Raising a lower bound one Pauli string at a time: 8 electrons in 7 orbitals of diaziridine with its N3–H7 bond stretched to 1.85 Å

Diaziridine (CH₄N₂, SMILES C1NN1, with its heavy atoms numbered from the left), with its N3–H7 bond stretched from 1.02 to 1.85 Å. Bond lengths in Å: N2–N3 1.45; C–N3 1.43. We keep 8 electrons in 7 delocalized RHF/cc-pVDZ orbitals, named by their main parts, and freeze the other 16. Filled in the mean field: 1 = σ(N2–N3) + σ(C–N3) + sp(N3), 2 = σ(N2–N3) − sp(N3) − σ(N3–H7), 3 = σ(N2–N3) − σ(C–N3) + sp(N3), 4 = sp(N3) − σ(N3–H7). Empty: 5 = σ*(N3–H7), 6 = σ*(N2–N3) − σ*(C–N3), 7 = σ*(N2–N3) + σ*(C–N3).

We keep only the states in which each of the orbital pairs (1, 7), (2, 6) and (4, 5) holds one up and one down electron. Orbital 3 stays full. Each electron is then a qubit, which is 0 in the first orbital of its pair and 1 in the second. Qubits 1, 2 and 3 are the pairs' up electrons, and 4, 5 and 6 their down electrons. Leaving out states can only raise the energy, so a lower bound for these qubits is not one for the whole active space. In Pauli strings, with rounded coefficients in millihartree and without its constant or any very small terms, H is defined as the average of this sum and its image under the exchange of qubits 1 ↔ 4, 2 ↔ 5 and 3 ↔ 6:
50 X1 − 1264 Z1 + 51 X2 − 665 Z2 + 27 X3 − 219 Z3 + 29 X1X2 − 15 X1Z2 − 14 Y1Y2 + 10 Z1X2 − 31 Z1Z2 + 65 X1X3 + 9 X1Z3 − 3 Y1Y3 + 8 Z1X3 − 6 Z1Z3 + 98 X1X4 − 35 X1Z4 + 25 Z1Z4 + 96 X1X5 − 12 X1Z5 + 19 Z1X5 − 3 Z1Z5 + 105 X1X6 + 4 X1Z6 − 19 Z1X6 + 64 X2X3 + 2 X2Z3 + 2 Z2X3 − 5 Z2Z3 + 125 X2X5 − 84 X2Z5 + 29 Z2Z5 + 68 X2X6 + 2 X2Z6 + 3 Z2Z6 + 165 X3X6 − 18 X3Z6 + 10 Z3Z6

E₀ is the lowest eigenvalue of this H. Its energy is linear in the moments, the expectation values of Pauli strings. As H is real, we can take the state to be real, so that strings with an odd number of Y's have moment zero. We also average the state over the exchange, so that a string and its image have the same moment. Minimizing ⟨H⟩ over all values of the moments that meet a chosen set of necessary conditions is a semidefinite program, and gives a lower bound (the moment or sum-of-squares hierarchy, or bootstrap).

The conditions that we impose are:
- Box bounds: every moment is within ±1.
- The square O†O has ⟨O†O⟩ ≥ 0 for every real combination O of the operators in a chosen basis, so that their moment matrix ⟨A†B⟩ is positive semidefinite. The basis can hold 1 and any string on one or two qubits, times i if it has an odd number of Y's. Products follow from X² = Y² = Z² = 1, XY = iZ, YZ = iX and ZX = iY. A moment enters the program when it first appears in H or in a condition, so a larger basis can bring new unknowns. So we test a candidate on the known part of its matrix, leaving out the operators whose products with it are new moments.

This H is small enough to diagonalize, so we do that first. To make a trial state, we take the main kets of the exact lowest state, and optimize and round their amplitudes. This trial state, which we don't normalize, gives an upper bound. Its kets give the qubits in order, with Z = 1 on 0 and Z = −1 on 1.
ψ = 200|000000⟩ − 63|001001⟩ − 17|010010⟩ − 7|100100⟩ + 6|011011⟩ − 5|010100⟩ − 5|001100⟩ − 5|100010⟩ − 5|100001⟩ − 4|001010⟩ − 4|010001⟩ + 3|101101⟩ + 2|010000⟩ + 2|001000⟩ − 2|011000⟩ + 2|000010⟩ + 2|000001⟩ + 2|011101⟩ − 2|000011⟩ + 2|101011⟩ + |110110⟩
Its energy is U ≈ −2199.963, and its correlation energy, counted from its first ket, is 74. By the gap we mean U minus the lower bound, and by a gain or loss a rise or fall of the lower bound. We also use E₀ to judge our progress and decide when to stop.

We start with these operators in the basis:
Basis: 1, X1, Z1, X2, Z2, X3, Z3, X4, Z4, X5, Z5, X6, Z6
The bound is then −2646.

At each step we look for single operators or small groups that would rule out the current minimizer, and shortlist them, mainly by cheap estimates that use ψ. We try each candidate by solving again, and keep the one that raises the bound most per operator. Those that we show or work through are picked afterwards: the winner, and a sample that favours large gains and violations. Choices are made before rounding, and ties or very near ties are broken arbitrarily. Gains, losses and computed bounds follow from the rounded gaps, so a very small gain or loss shows as zero. Moments, matrix entries, weights and other diagnostics are each rounded from unrounded values, so they can disagree in the last digits, or show as zero when small. Numbers are computed in floating point unless they are called proved. Proved bounds are rounded outwards, and the windows between them come from the printed numbers, as do percentages. By the minimizer we mean the optimal moments, taken near their analytic centre if they aren't unique.

The dual solution is a certificate: it writes ⟨H⟩ as the bound plus nonnegative terms, such as weighted squares. A term's slack is its value in ψ, so the slacks add up to the gap and show where the bound, or ψ, falls short. In a tight certificate, an operator's square can therefore have a large weight only if the operator nearly annihilates ψ. A certificate's split into squares isn't unique, so squares that we quote in different places can come from different splits. If a square averages to −v at the minimizer, forcing it up to zero should raise the bound by about kv²/2, where k is its stiffness. A new operator often gains more than that, since it allows other squares too. One extra solve gives the stiffness of every square: 1/k = gᵀ(∇²Φ)⁻¹g, where g is the gradient of that average with respect to the independent moments, and Φ = −μ Σ log det is the interior-point solver's barrier, summed over the blocks and scalar inequalities, at the central path's point with μ = gap/200. These estimates can be a poor guide, so we leave them out of a step's table, or its set of worked examples, if that has an estimate far above the gap.

Step 1. The gap is 446. We try 32 candidates, and show 8.
Terms with most slack, taking at most one from each block: the square of X2 + X5 + 0.93 X1 + 0.93 X4 + … with weight 43 has 145.
(a) The minimizer has ⟨X1X3⟩ = 1.00 (0.02 in ψ; coefficient 65 in ⟨H⟩, counting every term with this moment) and ⟨Z1⟩ = 1.00. For O = X1 + 0.7 iY1 − 0.7 X3,
⟨O†O⟩ = 1.98 − 1.4⟨Z1⟩ − 1.4⟨X1X3⟩ = 1.98 − 1.40 − 1.40 = −0.82, against 0.56 in ψ.
Adding iY1 would give the enlarged matrix the lowest eigenvalue −0.55, whose eigenvector's square has stiffness 2000, which suggests a gain of 303. It gains 195.
(b) The minimizer has ⟨Y1Y2⟩ = 1 (0.01 in ψ; coefficient −14 in ⟨H⟩), ⟨X1X2⟩ = 1.00 (0.01 in ψ; coefficient 29 in ⟨H⟩) and ⟨Z1Z2⟩ = 1.00. For O = X4 − X5 + iY4Z5,
⟨O†O⟩ = 3 − 2⟨X1X2⟩ − 2⟨Z1Z2⟩ − 2⟨Y1Y2⟩ = 3.00 − 2.00 − 2.00 − 2.00 = −3.00, against 1.0 in ψ.
Adding iY4Z5 would give eigenvalue −1.0 and stiffness 200, so we expect 100. It gains 184.
Gains from other candidates: iY4 → 195; iY1X2 → 83; iY1Z2 → 184; Z2X5 → 121; X3X6 → 107; iZ4Y5 → 181.
We keep iY1. To see why iY1 and X1 go together, note that iY1|000000⟩ = −X1|000000⟩. So this ket of ψ is annihilated by iY1 + X1. Its square averages to 0.010 in ψ, against 1.0 for iY1 alone. The new certificate has iY1 in the square of X1 + 0.99 iY1 − 0.17 Z1 + 0.2 + …, with weight 566.

In tables, O combines the new operators, and perhaps some already in the basis, so that its square has a negative average at the minimizer.

Step 2. The gap is 250.8. We try 30 candidates, and show 8.
Terms with most slack: the square of X5 + 0.98 X2 + 0.47 X6 + 0.46 X3 + … with weight 62 has 110.
The off-diagonal moments that lower the minimizer's energy most, relative to ψ, are ⟨X2X5⟩ = −0.99 (−0.17 in ψ; coefficient 125 in ⟨H⟩), ⟨X3X6⟩ = −1.00 (−0.57 in ψ; coefficient 165 in ⟨H⟩), ⟨X2X6⟩ = −0.93 (−0.03 in ψ; coefficient 68 in ⟨H⟩) and ⟨Y1Y2⟩ = 1 (0.01 in ψ; coefficient −14 in ⟨H⟩).
The minimizer has ⟨Y1Y3⟩ = 1 (0.02 in ψ; coefficient −3 in ⟨H⟩), ⟨Z1⟩ = 0.99, ⟨Z3⟩ = 1.00 and ⟨X1X3⟩ = 0.10. For O = iY1 − iY3 + 0.6 X1 − 0.6 X3,
⟨O†O⟩ = 2.72 − 2⟨Y1Y3⟩ − 1.2⟨Z1⟩ − 1.2⟨Z3⟩ − 0.72⟨X1X3⟩ = 2.72 − 2.00 − 1.19 − 1.20 − 0.07 = −1.74, against 0.50 in ψ.
Adding iY3 would give eigenvalue −0.79 and stiffness 37, so we expect 12. It gains 111.5.
Other candidates:
add | O | ⟨O†O⟩ | in ψ | gain
iY2 | iY1 − iY2 + 0.6 X1 − 0.6 X2 | −1.7 | 0.33 | 132.7
iY5 | X5 + 0.7 X2 + 0.7 iY5 | −0.80 | 0.37 | 118.9
iZ1Y2 | iZ1Y2 − 0.7 X1 + 0.7 X2 | −0.91 | 0.59 | 114.4
iY1Z6, iY2Z6 | iY1Z6 − iY2Z6 + 0.6 X1 − 0.6 X2 | −1.7 | 0.76 | 95.4
X2Z5 | X2 + 0.7 X5 − 0.7 X2Z5 | −0.80 | 0.37 | 107.6
Z2X5 | X5 + 0.7 X2 − 0.7 Z2X5 | −0.80 | 0.37 | 107.6
iZ4Y5 | iZ4Y5 − 0.7 X4 + 0.7 X5 | −0.91 | 0.59 | 114.0
We keep iY2. Note that iY2|000000⟩ = −X2|000000⟩. So this ket of ψ is annihilated by iY2 + X2. Its square averages to 0.034 in ψ, against 1.0 for iY2 alone. The new certificate has iY2 in the square of X2 + 0.98 iY2 + 0.21 X5 + 0.15 + …, with weight 289.

Step 3. The gap is 118.1. We try 30 candidates, and show 13.
Terms with most slack: the square of X6 + 0.99 X3 + 0.22 X1 + 0.21 iY1 + … with weight 81 has 68.
(a) The minimizer has ⟨Y1Y3⟩ = 1 (0.02 in ψ; coefficient −3 in ⟨H⟩) and ⟨Z3⟩ = 1.00. For O = Z3 + 0.7 iY1X3 − 0.7,
⟨O†O⟩ = 1.98 − 1.4⟨Y1Y3⟩ − 1.4⟨Z3⟩ = 1.98 − 1.40 − 1.40 = −0.82, against 0.81 in ψ.
Adding iY1X3 would bring in the new moment ⟨Y1Y2X3⟩, and give eigenvalue −0.56 and stiffness 28, so we expect 4.4. It gains 5.1. The new minimizer satisfies this square mainly by moving ⟨Y1Y3⟩ from 1 to 0.01.
(b) For O = iY3 − 0.7 iY1 + 0.7 X3,
⟨O†O⟩ = 1.98 − 1.4⟨Y1Y3⟩ − 1.4⟨Z3⟩ = 1.98 − 1.40 − 1.40 = −0.82, against 0.81 in ψ.
Adding iY3 would bring in the new moment ⟨Y2Y3⟩, and give eigenvalue −0.74 and stiffness 58, so we expect 16. It gains 105.3.
Gains from other candidates: iX1Y3 → 3.0; iY1Z3 → 3.2; iZ1Y3 → 89.9; iZ1Y4 and iZ1Y6 → 86.1; iZ1Y6 → 83.2; iY3Z4 → 83.2; X3X6 → 104.4; iX3Y6 → 99.3; iY3X6 → 99.3; Z3X6 → 99.2; iY4X6 → 3.0.
We keep iY3. Note that iY3|000000⟩ = −X3|000000⟩. So this ket of ψ is annihilated by iY3 + X3. Its square averages to 0.37 in ψ, against 1.0 for iY3 alone. The new certificate has iY3 in the square of X3 + 0.77 iY3 + 0.64 X6 − 0.15 Z4 + …, with weight 125.

Step 4. The gap is 12.75. We try 30 candidates, and show 11.
Terms with most slack: the square of Z3 − 0.95 X3 + 0.94 Z6 − 1.07 + … with weight 5.8 has 7.2.
(a) The minimizer has ⟨Z3Z6⟩ = 0.18 (1.00 in ψ), ⟨Z3⟩ = 0.77 and ⟨X3X6⟩ = −0.63. For O = Z3 + Z6 − X3X6 − 1.8,
⟨O†O⟩ = 6.24 + 2⟨Z3Z6⟩ − 7.2⟨Z3⟩ + 3.6⟨X3X6⟩ = 6.24 + 0.36 − 5.54 − 2.27 = −1.21, against 0.29 in ψ.
Adding X3X6 would bring in 4 new moments. It gains 8.33.
(b) The minimizer has ⟨Z2Z3⟩ = 0.90 (0.80 in ψ). For O = X6 + 0.8 iZ5Y6 + 0.6 X3,
⟨O†O⟩ = 2 − 1.6⟨Z2Z3⟩ + 1.2⟨X3X6⟩ = 2.000 − 1.440 − 0.756 = −0.196, against 0.028 in ψ.
Adding iZ5Y6 would bring in the new moments ⟨Y1Z5Y6⟩, ⟨Z2Y3Y5⟩ and ⟨Z2Y3Y6⟩. It gains 1.24.
Gains from other candidates: iZ1Y3 → 0.85; iZ1Y3 and iY3Z5 → 1.47; Z2Z4 → 0.99; X2Z5 → 3.03; Z2Z6 → 1.28; iX3Y6 → 1.24; X3Z6 → 8.15; Z3Z6 → 3.81; iZ4Y6 → 0.84.
We keep X3X6. The new certificate has X3X6 in the square of X3X6 − 0.8 Z3 − 0.65 Z6 + 1.74 + …, with weight 14, and its cross terms with X3X6 supply 48 of the coefficient 165 of ⟨X3X6⟩ in ⟨H⟩.

Step 5. The gap is 4.42. We try 29 candidates, and show 6.
add | lowest eigenvector of the enlarged matrix | eigenvalue −v | eigenvector's square in ψ | k | kv²/2 | gain
iY1X4 | 0.9 Z1 − 0.4 Z2 + 0.07 iY1X4 − 0.2 + … | −0.0050 | 0.0088 | 29000 | 0.36 | 0.19
X1Z5, iY1Z5 | 0.5 X1 + 0.5 iY1 − 0.5 X1Z5 − 0.5 iY1Z5 + … | −0.025 | 0.0027 | 7400 | 2.3 | 0.65
X2Z5 | 0.8 X2 + 0.4 iY2 − 0.4 X2Z5 + 0.2 X5 + … | −0.028 | 0.0028 | 9000 | 3.5 | 2.05
X2X5 | 0.4 Z2 + 0.4 Z5 − 0.2 X2X5 − 0.8 + … | −0.028 | 0.0029 | 9000 | 3.5 | 2.05
Z2Z5 | 0.5 Z2 + 0.5 Z5 − 0.5 Z2Z5 − 0.5 + … | −0.050 | 0.029 | 3000 | 3.8 | 1.16
Z4Z5 | 0.5 Z4 − 0.5 Z5 + 0.5 Z4Z5 − 0.5 | −0.012 | 0.010 | 13000 | 0.94 | 0.28
We keep X2Z5. Note that X2Z5|000000⟩ = X2|000000⟩. So this ket of ψ is annihilated by X2Z5 − X2. Its square averages to 0.034 in ψ, against 1.0 for X2Z5 alone. The new certificate has X2Z5 in the square of X2 + 0.55 iY2 − 0.44 X2Z5 + 0.18 X5 + …, with weight 74.

Step 6. The gap is 2.366. We try 29 candidates, and show 8.
Terms with most slack: the square of X1 + 0.98 iY1 + 0.63 X2 + 0.58 iY2 + … with weight 301 has 0.7.
Off the diagonal, the energy is lowered most by ⟨X2X5⟩ = −0.178 (−0.169 in ψ; coefficient 125 in ⟨H⟩), ⟨X1X4⟩ = −0.081 (−0.072 in ψ; coefficient 98 in ⟨H⟩), ⟨X1X6⟩ = −0.051 (−0.046 in ψ; coefficient 105 in ⟨H⟩) and ⟨X2X6⟩ = −0.038 (−0.030 in ψ; coefficient 68 in ⟨H⟩).
add | eigenvector | −v | in ψ | k | kv²/2 | gain
iY1Z2 | 0.8 X1 + 0.4 iY1 + 0.4 iY1Z2 + 0.07 X4 + … | −0.0062 | 0.0058 | 16000 | 0.31 | 0.453
iZ1Y2 | 0.8 X2 + 0.6 iZ1Y2 + 0.1 X5 + 0.1 iY2 + … | −0.013 | 0.0043 | 7500 | 0.63 | 0.457
iY2Z3 | 0.8 X2 + 0.5 iY2 + 0.3 iY2Z3 + 0.1 X5 + … | −0.021 | 0.023 | 1900 | 0.42 | 0.356
iZ2Y3 | 0.7 X3 + 0.6 iZ2Y3 + 0.4 X6 − 0.05 iY3 + … | −0.076 | 0.014 | 470 | 1.4 | 0.300
iX2Y5 | 0.9 Z5 − 0.3 Z4 − 0.2 Z6 + 0.2 iX2Y5 + … | −0.023 | 0.023 | 2000 | 0.53 | 0.425
Z2X6 | 0.7 X6 + 0.5 X3 − 0.4 Z2X6 + 0.3 iY3 + … | −0.057 | 0.0087 | 690 | 1.1 | 0.307
iX3Y6 | 0.5 Z6 + 0.5 iX3Y6 − 0.4 Z5 − 0.3 Z2 + … | −0.12 | 0.022 | 200 | 1.4 | 0.304
iY3X6 | 0.5 Z3 + 0.5 iY3X6 − 0.4 Z2 − 0.3 Z5 + … | −0.12 | 0.022 | 200 | 1.4 | 0.295
We keep iZ1Y2.

Step 7. The gap is 1.909. We try 29 candidates, and show 7.
(a) The minimizer has ⟨Z2Z3⟩ = 0.906 (0.80 in ψ), ⟨Z2⟩ = 0.981, ⟨Z3⟩ = 0.814 and ⟨X2X5⟩ = −0.175. For O = X2 + 0.7 iY2 + 0.3 iY2Z3 + 0.2 X5,
⟨O†O⟩ = 1.62 − 1.4⟨Z2⟩ − 0.6⟨Z2Z3⟩ + 0.4⟨X2X5⟩ + 0.42⟨Z3⟩ = 1.620 − 1.373 − 0.544 − 0.070 + 0.342 = −0.025, against 0.037 in ψ.
Adding iY2Z3 would bring in the new moments ⟨Y1Y2Z3⟩, ⟨Y2Y3X6⟩ and ⟨Z2Z3Z5⟩, and give eigenvalue −0.022 and stiffness 620, so we expect 0.15. It gains 0.228.
(b) The minimizer has ⟨X3X6⟩ = −0.57. For O = Z6 − 0.8 Z5 + 0.5 iX3Y6,
⟨O†O⟩ = 1.89 − 1.6⟨Z2Z3⟩ + ⟨X3X6⟩ = 1.890 − 1.450 − 0.570 = −0.130, against 0.032 in ψ.
Adding iX3Y6 would bring in 4 new moments, and give eigenvalue −0.12 and stiffness 52, so we expect 0.37. It gains 0.199.
Gains from other candidates: Z1Z4 → 0.206; iZ2Y3 → 0.178; Z2X6 → 0.172; iY3X6 → 0.193; X4Z5 → 0.062.
We keep iY2Z3. The new certificate has iY2Z3 in the square of X3 + 0.82 iY3 + 0.57 X6 − 0.05 iY2Z3 + …, with weight 99.

Step 8. The gap is 1.681. We try 29 candidates, and show 7.
Terms with most slack: the square of X1 + 0.99 iY1 + 0.33 X2 + 0.32 + … with weight 320 has 0.61.
The minimizer has ⟨X1Z2X5⟩ = −0.109 (−0.05 in ψ; coefficient 0 in ⟨H⟩), ⟨Z1⟩ = 0.994, ⟨Z2⟩ = 0.981 and ⟨X1X5⟩ = −0.049. For O = X1 + iY1 + 0.8 Z2X5 − 0.7 X5,
⟨O†O⟩ = 3.13 − 2⟨Z1⟩ + 1.6⟨X1Z2X5⟩ − 1.4⟨X1X5⟩ − 1.12⟨Z2⟩ = 3.130 − 1.988 − 0.174 + 0.069 − 1.099 = −0.062, against 0.030 in ψ.
Adding Z2X5 would bring in the new moments ⟨Y2Y5⟩, ⟨Z1X2X5⟩ and ⟨X2Z3X5⟩, and give eigenvalue −0.032 and stiffness 680, so we expect 0.35. It gains 0.148.
Gains from other candidates: X1X4 → 0.132; X1Z4 → 0.144; Z2X4 → 0.050; iY2Z5 → 0.074; X4Z5 → 0.062; Z5X6 → 0.032.
We keep Z2X5.

Step 9. The gap is 1.533. We try 30 candidates, and show 8.
Off the diagonal, the energy is lowered most by ⟨X1X4⟩ = −0.080 (−0.072 in ψ; coefficient 98 in ⟨H⟩), ⟨X1X3⟩ = 0.008 (0.016 in ψ; coefficient 65 in ⟨H⟩) and ⟨X2X5⟩ = −0.173 (−0.169 in ψ; coefficient 125 in ⟨H⟩).
add | eigenvector | −v | in ψ | k | kv²/2 | gain
Z1Z3 | 0.6 Z1Z3 + 0.3 Z1 − 0.2 Z3 − 0.7 + … | −0.011 | 0.0076 | 250 | 0.015 | 0.015
X1X4 | 0.4 Z1 + 0.4 Z4 − 0.06 X1X4 − 0.8 + … | −0.0037 | 0.0017 | 45000 | 0.31 | 0.130
X1Z4 | 0.8 X1 + 0.4 iY1 − 0.4 X1Z4 + 0.06 X4 + … | −0.0039 | 0.0017 | 45000 | 0.34 | 0.142
Z1X4, iZ1Y4 | 0.8 Z1X4 − 0.4 X4 + 0.4 iZ1Y4 + 0.06 iY1 + … | −0.0037 | 0.0017 | 45000 | 0.31 | 0.231
Z1Z4 | 0.5 Z1 + 0.5 Z4 − 0.5 Z1Z4 − 0.5 | −0.011 | 0.0053 | 6600 | 0.40 | 0.133
iX3Y6 | 0.5 Z6 + 0.5 iX3Y6 − 0.4 Z4 − 0.4 Z1 + … | −0.020 | 0.0066 | 200 | 0.040 | 0.059
iY3X6 | 0.5 Z3 + 0.5 iY3X6 − 0.4 Z1 − 0.3 Z4 + … | −0.020 | 0.0062 | 160 | 0.032 | 0.053
Z4Z6 | 0.6 Z4Z6 + 0.3 Z4 − 0.2 X3X6 − 0.7 + … | −0.011 | 0.0075 | 250 | 0.015 | 0.015
We keep X1Z4. Note that X1Z4|000000⟩ = X1|000000⟩. So this ket of ψ is annihilated by X1Z4 − X1. Its square averages to 0.010 in ψ, against 1.0 for X1Z4 alone. The new certificate has X1Z4 in the square of X1 + 0.53 iY1 − 0.47 X1Z4 + 0.08 X4 + …, with weight 35.

Step 10. The gap is 1.391. We try 29 candidates, and show 8.
(a) The minimizer has ⟨Z1X2X4⟩ = −0.102 (−0.05 in ψ; coefficient 0 in ⟨H⟩), ⟨Z1⟩ = 0.994 and ⟨X1X5⟩ = −0.048. For O = X1 − X5 − X1Z4 + Z4X5,
⟨O†O⟩ = 4 − 4⟨X1X5⟩ − 4⟨Z1⟩ + 4⟨Z1X2X4⟩ = 4.000 + 0.192 − 3.976 − 0.408 = −0.192, against 0.022 in ψ.
Adding Z4X5 would bring in 6 new moments, and give eigenvalue −0.058 and stiffness 25, so we expect 0.042. It gains 0.058.
(b) The minimizer has ⟨Z1Z3⟩ = 0.854 (0.81 in ψ) and ⟨X3X6⟩ = −0.574. For O = Z3 − 0.8 Z1 + 0.6 iY3X6,
⟨O†O⟩ = 2 − 1.6⟨Z1Z3⟩ + 1.2⟨X3X6⟩ = 2.000 − 1.366 − 0.689 = −0.055, against 0.013 in ψ.
Adding iY3X6 would bring in the new moments ⟨Y3Y6⟩, ⟨Y1Y3X6⟩ and ⟨Z1Y2Y3X6⟩, and give eigenvalue −0.054 and stiffness 620, so we expect 0.90. It gains 0.246.
Gains from other candidates: iY1Z4 → 0.078; Z1X4 → 0.105; Z1X6 → 0.290; Z1Z6 → 0.192; Z4X6 → 0.283; iZ4Y6 → 0.271.
We keep Z1X6.

Step 11. The gap is 1.101. We try 29 candidates, and show 11.
The minimizer has ⟨Z1X2X4⟩ = −0.125 (−0.05 in ψ; coefficient 0 in ⟨H⟩), ⟨Z1⟩ = 0.99, ⟨X1X5⟩ = −0.05 and ⟨Z2Z5⟩ = 0.993. For O = X5 + X1Z4 + iZ2Y5 − 0.9 X1,
⟨O†O⟩ = 3.81 + 2⟨Z1X2X4⟩ − 2⟨Z2Z5⟩ − 1.8⟨X1X5⟩ − 1.8⟨Z1⟩ = 3.810 − 0.250 − 1.986 + 0.090 − 1.782 = −0.118, against 0.019 in ψ.
Adding iZ2Y5 would bring in the new moments ⟨Y1Z2Y5⟩ and ⟨Z2Y3Y5⟩, and give eigenvalue −0.044 and stiffness 630, so we expect 0.61. It gains 0.185.
Gains from other candidates: iY5 → 0.148; iY1Z2 → 0.043; Z1X2 → 0.127; Z1X4 → 0.117; X1X5 and iX1Y5 → 0.072; X2X4 and iX2Y4 → 0.097; X2X4 and iY2X4 → 0.086; iY3X6 → 0.011; Z4X5 → 0.123; iZ4Y5 → 0.099.
We keep iZ2Y5.

Step 12. The gap is 0.916. We try 48 candidates, and show 10.
Off the diagonal, the energy is lowered most by ⟨X1X3⟩ = 0.007 (0.016 in ψ; coefficient 65 in ⟨H⟩), ⟨X2X5⟩ = −0.1725 (−0.1691 in ψ; coefficient 125 in ⟨H⟩), ⟨X3X6⟩ = −0.5737 (−0.5716 in ψ; coefficient 165 in ⟨H⟩) and ⟨X1X6⟩ = −0.0487 (−0.0455 in ψ; coefficient 105 in ⟨H⟩).
add | eigenvector | −v | in ψ | k | kv²/2 | gain
Z1X2 | 0.5 iZ1Y2 + 0.5 Z1X2 + 0.4 iY2 − 0.3 X1Z4 + … | −0.0019 | 0.0011 | 3000 | 0.005 | 0.024
iY1Z3 | 0.7 X3 + 0.6 iY3 + 0.4 X6 − 0.021 iY1Z3 + … | −0.00015 | 0.0010 | 1800000 | 0.020 | 0.025
iZ1Y3, X3X4, iX3Y4 | 0.5 X3X4 + 0.5 iX3Y4 + 0.4 Z1X6 − 0.4 X6 + … | −0.021 | 0.0051 | 21 | 0.005 | 0.041
X2X3, iY2X3 | 0.5 Z3 − 0.4 Z2 + 0.4 Z5 − 0.6 + … | −0.0010 | 0.0018 | 11000 | 0.006 | 0.016
iZ2Y3, iY3Z5 | 0.6 X3 + 0.4 iZ2Y3 + 0.4 iY3 − 0.4 iY3Z5 + … | −0.0039 | 0.0020 | 4400 | 0.033 | 0.028
iX2Y5 | 0.5 Z1X6 − 0.5 X6 + 0.4 Z2 + 0.1 iX2Y5 + … | −0.0082 | 0.0030 | 110 | 0.004 | 0.019
iY2X6, Z2Z6, Z5Z6 | 0.5 Z5Z6 + 0.5 Z2 − 0.5 Z2Z6 − 0.5 Z5 + … | −0.016 | 0.0016 | 26 | 0.003 | 0.021
Z3Z4 | 0.5 Z3Z4 + 0.5 X1 − 0.5 X1Z4 − 0.3 Z3 + … | −0.028 | 0.0036 | 13 | 0.005 | 0.003
X3Z6 | 0.8 X3 + 0.5 X6 + 0.4 iY3 − 0.3 X3Z6 + … | −0.00052 | 0.0019 | 220000 | 0.030 | 0.014
Z4Z6 | 0.5 Z4Z6 + 0.5 X1 − 0.5 X1Z4 − 0.3 Z6 + … | −0.028 | 0.0038 | 13 | 0.005 | 0.004
We keep iY1Z3.

Step 13. The gap is 0.891. We try 30 candidates, and show 8.
Terms with most slack: the square of X1 + 0.97 iY1 + 0.44 X2 + 0.4 iY2 + … with weight 435 has 0.39.
add | eigenvector | −v | in ψ | k | kv²/2 | gain
iY6 | 0.6 X6 + 0.4 X1Z4 − 0.4 X1 + 0.3 iY6 + … | −0.00091 | 0.0026 | 7400 | 0.003 | 0.003
X1Z3 | 0.5 X1Z3 + 0.5 iY1Z3 − 0.4 X3 + 0.4 Z4 + … | −0.025 | 0.0028 | 53 | 0.017 | 0.013
Z3Z4 | 0.5 Z3Z4 + 0.5 X1 − 0.5 X1Z4 − 0.3 Z3 + … | −0.030 | 0.0041 | 16 | 0.007 | 0.005
X3Z6 | 0.8 X3 + 0.5 X6 + 0.4 iY3 − 0.3 X3Z6 + … | −0.0017 | 0.0019 | 24000 | 0.035 | 0.045
iY3X6 | 0.6 X1Z4 + 0.5 iY3X6 + 0.4 X3X6 + 0.4 iY1 + … | −0.031 | 0.0034 | 19 | 0.009 | 0.017
Z3X6 | 0.5 Z3X6 − 0.5 iY1 − 0.5 X1 + 0.3 iY3 + … | −0.029 | 0.0016 | 34 | 0.014 | 0.007
Z4Z6 | 0.5 Z4Z6 + 0.5 X1 − 0.5 X1Z4 − 0.3 Z6 + … | −0.030 | 0.0040 | 15 | 0.007 | 0.006
iY5X6 | 0.5 X3X6 − 0.4 Z6 − 0.017 iY5X6 + 0.7 + … | −0.00025 | 0.0025 | 210000 | 0.007 | 0.007
We keep X3Z6. The new certificate has X3Z6 in the square of X3 + 0.57 iY3 + 0.53 X6 − 0.25 X3Z6 + …, with weight 34.

Step 14. The gap is 0.846. We try 29 candidates, and show 8.
(a) The minimizer has ⟨Y2Y3Z6⟩ = 0.090 (0.01 in ψ; coefficient 0 in ⟨H⟩), ⟨Z2Z5⟩ = 0.994, ⟨Z3Z6⟩ = 0.99 and ⟨X2X3Z5⟩ = −0.011. For O = iY2 + X2Z5 − 0.9 iY3Z6 − 0.8 X3,
⟨O†O⟩ = 3.45 − 2⟨Z2Z5⟩ − 1.8⟨Y2Y3Z6⟩ − 1.6⟨X2X3Z5⟩ − 1.44⟨Z3Z6⟩ = 3.450 − 1.988 − 0.162 + 0.018 − 1.426 = −0.108, against 0.020 in ψ.
Adding iY3Z6 would bring in 4 new moments, and give eigenvalue −0.050 and stiffness 96, so we expect 0.12. It gains 0.075.
(b) The minimizer has ⟨Z1Z3Z4⟩ = 0.839 (0.815 in ψ) and ⟨Z1X3X6⟩ = −0.572. For O = Z4 − 0.8 Z1Z6 + 0.6 X3X6,
⟨O†O⟩ = 2 − 1.6⟨Z1Z3Z4⟩ + 1.2⟨Z1X3X6⟩ = 2.000 − 1.342 − 0.686 = −0.028, against 0.013 in ψ.
Adding Z1Z6 would bring in 8 new moments, and give eigenvalue −0.025 and stiffness 28, so we expect 0.009. It gains 0.012.
Gains from other candidates: iY6 → 0.051; iX1Y3 and Y1Y3 → 0.032; X1Z3 → 0.039; iZ1Y6 → 0.010; iX4Y6 and Y4Y6 → 0.038; Z4X6 → 0.018.
We keep iY3Z6.

With 14 operators added, the bound is −2200.734 and the gap is 0.771. We stop here to keep the program small.

Putting every allowed operator into the basis would leave a gap of 0.373.

The sum-of-squares certificate for the conditions that we chose, rounded to rational numbers and verified in exact arithmetic, proves E₀ ≥ −2200.735. These are some of its main squares:
weight | operator | slack
650 | X1 + 0.97 iY1 + 0.08 X4 + 0.05 X5 + … | 0.29
299 | X2 + 0.9 iY2 + 0.21 Z2X5 − 0.11 Z5 + … | 0.18
139 | X3 + 0.64 iY3 + 0.57 X6 − 0.16 X3Z6 + … | 0.21
45 | Z2X5 + 0.86 iZ2Y5 + 0.15 iY2 + 0.14 Z2 + … | 0.02
9.2 | X3Z6 + 0.7 iY3 + 0.37 iY3Z6 − 0.26 Z4 + … | 0.02
1.4 | X6 − 0.77 Z1X6 + 0.72 X1Z4 + 0.65 X5 + … | 0.03

With the trial state, we have proved −2200.735 ≤ E₀ ≤ −2199.963, a window of 0.772, or 1.0% of ψ's correlation energy. Our earlier diagonalization gave E₀ ≈ −2200.336, so the lower bound is off by 0.399 and the upper by 0.373.